Contact forces on a line: energy bounds for ABCD with masses 2 : 4 : 2 : 1

Particles on a continuous line, at zero total momentum, have H = Σpᵢ²/2mᵢ − Σgᵢⱼ δ(xᵢ − xⱼ), with ħ = 1, masses m_A = 2, m_B = 4, m_C = 2 and m_D = 1, and couplings g_AB = 2, g_AC = 2, g_AD = −1, g_BC = −1, g_BD = 1 and g_CD = 3. Bound the bottom E of the spectrum of ABCD, and test its stability.

Bounds given as decimals are rounded outwards (lower ones down, upper ones up), and decimal values of ε down. Percentages come from the printed numbers.

Pairs. If the kinetic energy is shared out as Σaᵢⱼpᵢⱼ², with pᵢⱼ conjugate to xᵢ − xⱼ, each attractive pair contributes at least −g²/4a. With μ the reduced mass, the naive a = 1/(6μ) drops the pairs' overall motion, and Hall and Post's a = (mᵢ + mⱼ)/(2μΣm) does not. Their optimized version also mixes spectators' momenta into each pᵢⱼ (particles are numbered alphabetically). Percentages are gaps to the best upper bound, relative to its size.
The attractive pairs AB, AC, BD and CD get a = (1/8, 1/6, 5/24, 1/4) and E ≥ −8 − 6 − 6/5 − 9 = −121/5 (250%), or a = (1/4, 2/9, 25/72, 1/4) and E ≥ −4 − 9/2 − 18/25 − 9 = −911/50 (164%). With p₁₂ = (p₁ − p₂)/2 + (11/246)p₃ − (7/123)p₄, p₁₃ = (p₁ − p₃)/2 + (57/338)p₂ − (28/169)p₄, p₂₄ = (p₂ − p₄)/2 + (145/508)p₁ + (8/127)p₃ and p₃₄ = (p₃ − p₄)/2 + (99/424)p₁ + (37/212)p₂, the shares can be a = (0.32064, 0.37710, 0.23259, 0.63057), rounded down, and E ≥ −10.414 (51%).

Orderings. Cut space into the orderings of the particles, and split each contact's g into shares y and y′ for the two orderings that meet there. In one ordering, give the particles numbers u that step up by y from left to right. Completing the squares |∂ᵢΨ + 2mᵢuᵢΨ|², with Σmu shifted to 0, absorbs those shares and leaves the energy ε = −2[Σmu² − (Σmu)²/Σm], so E ≥ min ε. One choice is y = g/2. Another is Barta's, 2mᵢuᵢ = −∂ᵢ ln ψ for ψ = exp(−Σκᵢⱼ|xᵢ − xⱼ|) with κ = μg, and then ε is ψ's local energy. Mirror images are counted together.
Here κ = 8/3 (AB), 2 (AC), −2/3 (AD), −4/3 (BC), 4/5 (BD) and 2 (CD).
ordering | ε for y = g/2 | 2mu from ψ | its ε
ABCD | −55/9 | −4, 16/5, −4/3, 32/15 | −8
ABDC | −172/9 | −4, 16/5, −28/15, 8/3 | −44/5
ACBD | −22/9 | −4, 4/3, 8/15, 32/15 | −304/45
ACDB | −28 | −4, 4/3, 8/15, 32/15 | −232/45
ADBC | −1 | −4, −52/15, 24/5, 8/3 | −44/3
ADCB | −34/9 | −4, −52/15, 16/3, 32/15 | −796/45
BACD | −220/9 | −32/15, 4/3, −4/3, 32/15 | −56/15
BADC | −100/9 | −32/15, 4/3, −28/15, 8/3 | −68/15
BCAD | −2 | −32/15, −16/3, 16/3, 32/15 | −256/15
BDAC | −28/9 | −32/15, −8/15, 0, 8/3 | −112/45
CABD | −124/9 | −8/3, 0, 8/15, 32/15 | −184/45
CBAD | −25/9 | −8/3, −24/5, 16/3, 32/15 | −632/45
Halving is limited by ACDB, where u = (0, 1, 5/2, 3) and E ≥ −2[177/4 − (33/2)²/9] = −28 (305%). Barta's choice is limited by ADCB, and gives E ≥ −796/45 (156%).

Best shares. Maximizing min ε, with y + y′ ≥ g at each contact, is a convex problem, whose solution is rounded here. The last column compares its multipliers with the orderings' probabilities in the best one-term trial state, each rounded so that they add up to 1.
ordering | y | ε | probability
ABCD | 1.28, −0.66, 1.45 | −7.423 | 0.164 / 0.148
ABDC | 1.09, −0.9, 1.55 | −7.359 | 0.108 / 0.103
ACBD | 1.31, −0.34, 1.26 | −7.402 | 0.065 / 0.074
ACDB | 0.85, 0.93, −0.26 | −7.401 | 0.045 / 0.055
ADBC | −0.86, 1.9, −0.21 | −7.421 | 0.043 / 0.030
ADCB | −0.59, 2.07, −0.79 | −7.419 | 0.050 / 0.032
BACD | 0.72, 0.15, 1.18 | −7.428 | 0.132 / 0.182
BADC | 0.91, −1.37, 1.82 | −7.435 | 0.107 / 0.127
BCAD | −0.87, 1.85, −0.41 | −7.381 | 0.118 / 0.052
BDAC | 0.1, 0.37, 1.15 | −7.331 | 0.042 / 0.063
CABD | 0.69, 0.55, 0.9 | −7.385 | 0.067 / 0.085
CBAD | −0.13, 1.45, −0.14 | −7.470 | 0.059 / 0.049
So E ≥ −7.470, and with six decimals in y, E ≥ −7.407 (7.2%, 0.1 s).

Upper bounds. The state exp(−Σ c × gap between neighbours) is continuous if each rate c depends only on the two groups that the gap separates, and an ordering then has weight Π1/c, as does its mirror image.
Barta's ψ has c = 4 (A|BCD), 32/15 (B|ACD), 8/3 (C|ABD), 32/15 (D|ABC), 4/5 (AB|CD), 8/3 (AC|BD) and 112/15 (AD|BC), and the weighted mean of its ε gives E ≤ −6.115. Rates (3.8, 3.1, 3.3, 2.3, 1.9, 3.8, 6.6) give −6.723, and a sum of six such terms gives −6.907 (3.7 s).

Result. The same method bounds the fragments, whose energies are the break-up thresholds. For the whole cluster, −7.407 ≤ E ≤ −6.907. The thresholds obey E(CD) + E(AB) ≥ −5.667, E(ACD) ≥ −4.439, E(ABC) ≥ −4.394 and E(BCD) ≥ −3.403, and the rest are no lower than the last, so ABCD is stable by at least 1.2.